Three bosons on a ring with two barriers

Three bosons (ħ = m = 1) move in the continuum on a ring of circumference 4, with −2 ≤ x ≤ 2, in the potential v(x) = 0.2χ[−1.5, −0.5] + 0.5χ[0.5, 1.5], where χ is 1 on its interval and 0 elsewhere. They have the Gaussian repulsion w(r) = 4 exp(−4r²) along the chord r = (4/π)|sin(πΔx/4)|. E is the lowest level without flux. What does a flux Φ of half a quantum do?

Bounds, including those on w and one-particle levels, are rounded outwards (lower ones down, upper ones up). Tabulated gaps come from the printed numbers.

The lowest one-particle levels are:
Φ | orbital | free wavenumber | energy to first order in v | certified at least
0 | 1 | 0 | 0 + 0.175 | 0.163
0 | 2, 3 | ±(1/2)π | 1.234 + 0.175 ± 0.111 | 1.295, 1.522
0 | 4, 5 | ±π | 4.935 + 0.175 ± 0 | 5.107, 5.116
½ | 1, 2 | ±(1/4)π | 0.308 + 0.175 ± 0.068 | 0.413, 0.535
Dropping w gives E ≥ 3 × 0.163 = 0.489, and w ≥ w(4/π) ≥ 0.006 for each of three pairs raises that to 0.507.

A preliminary trial state gives E ≤ 2.46. Bazley's inequality w ≥ P[P(w + c)⁻¹P]⁻¹P − c holds for any projection P and shift c > 0. If P keeps the orbital products with energy under the cutoff 2.46 + 3c, all others stay at or above 2.46, and a finite matrix gives the bound. Projected singly, the pairs in the orbitals (1,1,1), even or odd under exchange, would trade means for harmonic means:
pair | number | ⟨w⟩ | 1/⟨1/(w + 0.05)⟩ − 0.05
(1,1) even | 3 | 0.945 | 0.086
First order is about 0.489 + 3 × 0.945 ≈ 3.324. The cutoff 2.61 keeps three states and gives 0.757. The best trial state's main configurations in the first eight orbitals have these uncertified weights.
orbitals | energy | in that matrix's lowest state | in the best trial state
(1,1,1) | 3 × 0.163 = 0.489 | 0.9968 | 0.8385
(1,2,2) | 0.163 + 2 × 1.295 = 2.753 | left out | 0.0764
(1,3,3) | 0.163 + 2 × 1.522 = 3.207 | left out | 0.0560
(1,1,3) | 2 × 0.163 + 1.522 = 1.848 | 0.0032 | 0.0100
(2,3,4) | 1.295 + 1.522 + 5.107 = 7.924 | left out | 0.0064
(2,2,5) | 2 × 1.295 + 5.116 = 7.706 | left out | 0.0040
(1,4,4) | 0.163 + 2 × 5.107 = 10.377 | left out | 0.0027
all others | – | under 0.0005 | 0.0060

Rayleigh–Ritz gives upper bounds, and gaps are relative to w's effect, 1.96.
c | cutoff | states | lower | upper | gap | time
0.05 | 2.61 | 3 | 0.75 | 3.29 | 130% | 30 ms
0.7 | 4.56 | 9 | 2.10 | 2.61 | 26% | 40 ms
3 | 11.46 | 25 | 2.432 | 2.457 | 1.3% | 40 ms
7 | 23.46 | 80 | 2.45075 | 2.45153 | 0.040% | 50 ms
15 | 47.46 | 213 | 2.451319 | 2.451334 | 0.00077% | 70 ms
At the fixed cutoff 23.46, c = 0.35 gives 2.44494, c = 3.5 gives 2.45013, c = 7 gives 2.45075 and c = 7.7 gives only the omitted states' 23.46 − 3 × 7.7 = 0.36. Altogether 2.451319 ≤ E ≤ 2.451334. Even without w, the enclosures of the orbital energies would leave a gap of 6.5×10⁻⁶.

The same method encloses the other state.
state | bound without w | main orbitals and weight | lower | upper | minus E
lowest level at Φ = ½ | 1.239 | (1,2,2), 53% | 3.345342 | 3.345361 | [0.894008, 0.894042]
The flux raises the ground state by between 0.894008 and 0.894042.

Other repulsions give:
w | ground state at Φ = 0 | at Φ = ½ | shift
0.4 exp(−4r²) | [0.75889, 0.75891] | [1.58638, 1.58640] | [0.82747, 0.82751]
exp(−4r²) | [1.11520, 1.11522] | [1.98365, 1.98367] | [0.86843, 0.86847]
2 exp(−4r²) | [1.62483, 1.62485] | [2.51063, 2.51065] | [0.88578, 0.88582]
6 exp(−4r²) | [3.11430, 3.11432] | [4.00979, 4.00981] | [0.89547, 0.89551]